Frustrated array of π junctions on the trellis lattice: moment bootstrap

On the infinite trellis lattice (the 3.3.3.4.4 tiling, of ladders joined by zigzag bonds), each site has a phase θ and an integer charge n = −i∂/∂θ. A site has 2 leg bonds, 1 rung bond and 2 zigzag bonds. With θ_ij = θ_i − θ_j,
H = ½ Σ n_i² + ½ Σ_leg cos θ_ij + ¼ Σ_rung cos θ_ij + (3/2) Σ_zigzag cos θ_ij.
Bound the ground-state energy per site, e.

Bounds and proved ranges are rounded outwards (lower ends down, upper ends up). Gaps come from the rounded bounds.

A first lower bound is an uncertainty relation. Let C + iS = −½ Σ_leg exp i(θ − θ_j) − ¼ exp i(θ − θ_rung) − (3/2) Σ_zigzag exp i(θ − θ_j) around a site, so that C² + S² ≤ 289/16. For A = n − i(1/3)S, A†A ≥ 0 reads n² ≥ (1/3)C − (1/9)S². A site's energy is at least ½n² − ½C ≥ (1/18)C² − (1/3)C − 289/288, so e ≥ −433/288.

Trial states give the upper bounds −0.460 from a mean-field product with |⟨exp iθ⟩| = 0.82; −0.502 from a product of clusters of 4 sites.

The bootstrap works with the moments of a large periodic lattice's ground state, which stays a ground state when averaged over the space group, complex conjugation, the global phase and (θ, n) → (−θ, −n). Let 1 be a neighbour of site 0 across a leg bond, 2 be a neighbour across a rung bond and 3 be a neighbour across a zigzag bond, with a prime for another such neighbour, and average over the choices. Products are Weyl-ordered. Then
e = ½⟨n²⟩ + ½⟨cos(θ₀ − θ₁)⟩ + (1/8)⟨cos(θ₀ − θ₂)⟩ + (3/2)⟨cos(θ₀ − θ₃)⟩.
Minimizing this under constraints that the ground state obeys gives a lower bound. For any operators O, the matrix ⟨O†O′⟩ is positive (positivity), and ⟨[H, O]⟩ = 0 (stationarity). As no O can lower the energy, the matrix G(O, O′) = ½⟨O†[H, O′] + O′†[H, O]⟩ is positive too (stability). For example,
⟨[H, n₀ exp i(θ₀ − θ₁)]⟩ = 1/4 + ¼⟨cos(θ₁ − θ₁′)⟩ + (1/8)⟨cos(θ₁ − θ₂)⟩ + (3/2)⟨cos(θ₁ − θ₃)⟩ − ⟨n₀n₁ cos(θ₀ − θ₁)⟩ + ⟨n₀² cos(θ₀ − θ₁)⟩ − ¼⟨cos(2θ₀ − 2θ₁)⟩ − ¼⟨cos(2θ₀ − θ₁ − θ₁′)⟩ − (1/8)⟨cos(2θ₀ − θ₁ − θ₂)⟩ − (3/2)⟨cos(2θ₀ − θ₁ − θ₃)⟩ = 0
⟨[H, n₀ exp i(θ₀ − θ₂)]⟩ = 1/8 + ½⟨cos(θ₁ − θ₂)⟩ + (3/2)⟨cos(θ₂ − θ₃)⟩ − ⟨n₀n₂ cos(θ₀ − θ₂)⟩ + ⟨n₀² cos(θ₀ − θ₂)⟩ − (1/8)⟨cos(2θ₀ − 2θ₂)⟩ − ½⟨cos(2θ₀ − θ₁ − θ₂)⟩ − (3/2)⟨cos(2θ₀ − θ₂ − θ₃)⟩ = 0
G(n, n) = −½⟨cos(θ₀ − θ₁)⟩ − (1/8)⟨cos(θ₀ − θ₂)⟩ − (3/2)⟨cos(θ₀ − θ₃)⟩
G(exp(iθ), exp(iθ)) = 1/2
G(n exp(iθ), n exp(iθ)) = 1/8 + (3/2)⟨n²⟩ − ½⟨cos(θ₀ − θ₁)⟩ − (1/8)⟨cos(θ₀ − θ₂)⟩ − (3/2)⟨cos(θ₀ − θ₃)⟩
G(exp(iθ), n exp(iθ)) = 1/4 + ⟨n²⟩

The first rung is positivity for the operators 1, n₀, and n_j and exp ±iθ_0j for the 5 neighbours j of site 0. Later rungs add stationarity and stability, which grow with the moments in use, and these groups of operators (not counting any that the first rung has):
phases (16 operators): exp iθ within two steps
far (44 operators): n and exp iθ_ij on bonds with an end within one step
two-step (40 operators): exp iθ_ik for two-step paths ijk that contain site 0
doubles (70 operators): exp 2iθ_ij on bonds at site 0, and exp ±i(θ_ji + θ_jk) for paths ijk that contain site 0
kicks (32 operators): exp iθ_i times 1, n_i, n_j or exp iθ_ij on the same bonds
currents (20 operators): n_i exp ±iθ_ij there
Each dual certificate is checked in interval arithmetic. Its residual is controlled by a priori bounds from ⟨n²⟩ ≤ 4.3, which holds because e is at most the energy of n = 0.

Each row keeps the earlier constraints. Where there was a choice, the first column shows the gap that each candidate would leave, and the best was taken. Gaps to −0.502 are relative to the best trial state's gain over the state n = 0, which is 0.502.
gap if added | added | moments | largest matrix | e ≥ | gap | seconds (other candidates excluded)
– | first rung | 24 | 17 | −0.730 | 45% | 0.02
phases 45%, far 42%, two-step 34%, doubles 27%, kicks 29%, currents 29%, stationarity 45%, stability 45% | doubles | 484 | 87 | −0.636 | 27% | 0.2
phases 27%, far 23%, two-step 22%, kicks 26%, currents 20%, stationarity 27%, stability 27% | currents | 552 | 107 | −0.603 | 20% | 0.3
phases 20%, far 18%, two-step 18%, kicks 20%, stationarity 20%, stability 20% | two-step | 965 | 147 | −0.591 | 18% | 1
phases 18%, far 17%, kicks 18%, stationarity 17%, stability 17% | far | 1370 | 185 | −0.586 | 17% | 2
phases 17%, kicks 17%, stationarity 17%, stability 16% | stability | 2518 | 185 | −0.584 | 16% | 14
phases 16%, kicks 16%, stationarity 16% | stationarity | 2518 | 185 | −0.581 | 16% | 16
phases 16%, kicks 16% | phases | 2518 | 185 | −0.581 | 16% | 18
– | kicks | 2557 | 185 | −0.581 | 16% | 16
The last rung has 176 stationarity equations. Its gap is 18% without doubles, 18% without currents, 17% without far, 17% without stability and still 16% without any one of two-step, stationarity, phases or kicks.

Some optimal moments of the first and last rungs follow. They are uncertified, and quantities at an optimum use their unrounded values. Extremizing a moment on the last rung, with the energy held below the best trial state's, proves a range for it. A dash marks a first-rung moment that isn't in e, or a range that wasn't calculated.
moment | first rung | last rung | proved range
⟨n²⟩ | 0.35 | 0.51 | 0.32 to 0.71
⟨cos(θ₀ − θ₁)⟩ | −0.22 | 0.10 | −0.42 to 0.61
⟨cos(θ₀ − θ₂)⟩ | −0.66 | −0.61 | −0.70 to 0.14
⟨cos(θ₀ − θ₃)⟩ | −0.474 | −0.539 | –
⟨n₀n₁⟩ | – | −0.006 | –
⟨cos(2θ₀ − 2θ₁)⟩ | – | −0.170 | –
At the last optimum, G(exp(iθ), n exp(iθ))² ≤ G(exp(iθ), exp(iθ)) G(n exp(iθ), n exp(iθ)) reads 0.762² ≤ 0.500 × 1.73. In all, −0.581 ≤ e ≤ −0.502. Fitted to the last rung's moments, the operator A ≈ n₀ + 0.076i Σ_leg sin θ_0j + 0.35i Σ_rung sin θ_0j + 0.76i Σ_zigzag sin θ_0j + 0.056i Σ_leg sin 2θ_0j + 0.085i Σ_rung sin 2θ_0j + 0.11i Σ_zigzag sin 2θ_0j has ⟨A†A⟩ = 0.011 before rounding, against 0.51 for its first term alone, so its square is a nearly tight constraint.

With doubles, currents, two-step, far and stability added, at other Josephson couplings:
factor | e ≥ | trial state's e | ⟨n²⟩
1/4 | −0.063 | −0.044 | 0.03 to 0.23
1/2 | −0.206 | −0.154 | 0.09 to 0.49
2 | −1.48 | −1.35 | 0.51 to 1.15
4 | −3.43 | −3.21 | 0.87 to 1.76